Thermal correlation of the spin-½ XYZ model on the alternating chain at T = 16

The infinite alternating chain has sites A and B in each cell (x). With a bare letter meaning cell 0, the bonds of type 1 are the translates of A–B; those of type 2 are the translates of A–B(−1). Each site has Pauli matrices X, Y, Z, and H is the sum of XᵢXⱼ + 2 YᵢYⱼ + 3 ZᵢZⱼ over bonds of type 1 and 2 XᵢXⱼ + 4 YᵢYⱼ + 6 ZᵢZⱼ over bonds of type 2. Bound ⟨Z₁Z₂⟩, where spin 1 is on A and spin 2 is on B(−1), in any equilibrium state at temperature T = 16 that has all of H's symmetries.

Bounds are rounded outwards (lower ones down, upper ones up), unless marked "about". Gaps come from the printed numbers.

In equilibrium no local operator a can lower the free energy, which gives the energy–entropy balance ⟨a†[H,a]⟩/T ≥ ⟨a†a⟩ ln(⟨a†a⟩/⟨aa†⟩). The right side is convex, and so at least its tangent (1 + t)⟨a†a⟩ − c⟨aa†⟩ whenever c ≥ eᵗ.

Number the nearby sites 3 = B, 4 = A(−1). Then [H, X₁] = −4iZ₁Y₃ + 6iY₁Z₃ − 8iZ₁Y₂ + 12iY₁Z₂ and [H, Z₁] = −2iY₁X₃ + 4iX₁Y₃ − 4iY₁X₂ + 8iX₁Y₂, and so on. Symmetry, with complex conjugation, reduces the averages needed below to m₁ = ⟨Z₁Z₂⟩, m₂ = ⟨X₁X₂⟩, m₃ = ⟨Y₁Y₂⟩, m₄ = ⟨Y₁Y₃⟩, m₅ = ⟨Z₁Z₃⟩, m₆ = ⟨Z₂Z₃⟩, m₇ = ⟨X₁X₃⟩, m₈ = ⟨Y₂Y₃⟩ and m₉ = ⟨X₂X₃⟩. Each inequality is scaled to whole numbers.

For a lower bound:
a = −iY₂ − Z₁X₂ has ⟨a†a⟩ = 2 − 2m₁, ⟨aa†⟩ = 2 + 2m₁ and ⟨a†[H,a]⟩ = 24 − 24m₁ − 8m₂ − 8m₃ − 8m₄ − 12m₅ + 12m₆ − 4m₇, and with t = 3/2, c = 9/2 gives 22 + 50m₁ − 2m₂ − 2m₃ − 2m₄ − 3m₅ + 3m₆ − m₇ ≥ 0.
a = −iY₂ + X₁Z₂ + iY₁ − Z₁X₂ has ⟨a†a⟩ = 4 − 4m₁ − 4m₂ − 4m₃, ⟨aa†⟩ = 4 + 4m₁ + 4m₂ − 4m₃ and ⟨a†[H,a]⟩ = 64 − 64m₁ − 64m₂ − 64m₃ − 16m₄ − 24m₅ + 24m₆ − 8m₇ + 16m₈ + 8m₉, and with t = 3/2, c = 9/2 gives 24 + 48m₁ + 48m₂ − 24m₃ − 2m₄ − 3m₅ + 3m₆ − m₇ + 2m₈ + m₉ ≥ 0.
a = X₂ − X₁ − iY₁Z₂ + iZ₁Y₂ has ⟨a†a⟩ = 4 − 4m₁ − 4m₂ − 4m₃, ⟨aa†⟩ = 4 + 4m₁ − 4m₂ + 4m₃ and ⟨a†[H,a]⟩ = 80 − 80m₁ − 80m₂ − 80m₃ − 16m₄ − 24m₅ + 24m₆ − 8m₇ + 16m₈ + 8m₉, and with t = 2, c = 15/2 gives 46 + 74m₁ − 46m₂ + 74m₃ − 2m₄ − 3m₅ + 3m₆ − m₇ + 2m₈ + m₉ ≥ 0.
The positive operator (1 − Z₂Z₃)(1 + Z₁Z₃) gives 1 − m₁ + m₅ − m₆ ≥ 0.
Added with weights 34, 3, 2, 117, these make 1029 + 1875m₁ − 16m₂ + 8m₃ − 78m₄ − 39m₇ + 10m₈ + 5m₉ ≥ 0. As no m exceeds 1 in size, m₁ ≥ −79/125, about −0.632.

For an upper bound:
a = −iY₂ + X₁Z₂ − iY₁ + Z₁X₂ has ⟨a†a⟩ = 4 + 4m₁ − 4m₂ + 4m₃, ⟨aa†⟩ = 4 − 4m₁ + 4m₂ + 4m₃ and ⟨a†[H,a]⟩ = −32 − 32m₁ + 32m₂ − 32m₃ − 16m₄ − 24m₅ − 24m₆ − 8m₇ − 16m₈ + 8m₉, and with t = 1/4, c = 9/7 gives −26 − 170m₁ + 170m₂ − 26m₃ − 14m₄ − 21m₅ − 21m₆ − 7m₇ − 14m₈ + 7m₉ ≥ 0.
a = X₂ − X₁ + iY₁Z₂ − iZ₁Y₂ has ⟨a†a⟩ = 4 + 4m₁ − 4m₂ + 4m₃, ⟨aa†⟩ = 4 − 4m₁ − 4m₂ − 4m₃ and ⟨a†[H,a]⟩ = −80 − 80m₁ + 80m₂ − 80m₃ − 16m₄ − 24m₅ − 24m₆ − 8m₇ − 16m₈ + 8m₉, and with t = −1/4, c = 11/14 gives −68 − 156m₁ + 68m₂ − 156m₃ − 14m₄ − 21m₅ − 21m₆ − 7m₇ − 14m₈ + 7m₉ ≥ 0.
a = −iY₂ − X₁Z₂ + iY₁ + Z₁X₂ has ⟨a†a⟩ = 4 + 4m₁ + 4m₂ − 4m₃, ⟨aa†⟩ = 4 − 4m₁ − 4m₂ − 4m₃ and ⟨a†[H,a]⟩ = −64 − 64m₁ − 64m₂ + 64m₃ − 16m₄ − 24m₅ − 24m₆ − 8m₇ + 16m₈ − 8m₉, and with t = −1/4, c = 11/14 gives −54 − 142m₁ − 142m₂ + 54m₃ − 14m₄ − 21m₅ − 21m₆ − 7m₇ + 14m₈ − 7m₉ ≥ 0.
The positive operator (1 + Z₂Z₃)(1 + Z₁Z₃) gives 1 + m₁ + m₅ + m₆ ≥ 0.
Added with weights 16, 5, 22, 902, these make −1042 − 5722m₁ − 64m₂ − 8m₃ − 602m₄ − m₅ − m₆ − 301m₇ + 14m₈ − 7m₉ ≥ 0. As no m exceeds 1 in size, m₁ ≤ −22/2861, about −0.008.

Imposing this for every a on k connected sites, at 12 equally spaced t up to ±1.1, with stationarity and positive density matrices on k + 1 sites, is a semidefinite program. Gaps are relative to the size of a 14-site cluster's uncertified −0.38.
k | shapes of k sites | unknown averages | m₁ ≥ | m₁ ≤ | gap | time
1 | 1 | 6 | −1.000 | 0.779 | 468% | 0.1 s
2 | 2 | 9 | −0.511 | −0.234 | 73% | 0.3 s
3 | 1 | 45 | −0.444 | −0.297 | 39% | 0.9 s
4 | 2 | 111 | −0.410 | −0.343 | 18% | 37 s

At k = 3, the range is [−1.000, 1.000] without the balance inequalities, [−0.990, −0.295] with only the negative t, [−0.444, −0.235] with only the positive t, and [−0.459, −0.295] with four t up to ±0.9. Leaving out stationarity gives [−0.446, −0.296]. At other temperatures, with the t spaced to suit, it is [−0.099, −0.091] at T = 64, [−0.209, −0.173] at T = 32, [−0.795, −0.417] at T = 8 and [−0.978, −0.509] at T = 4.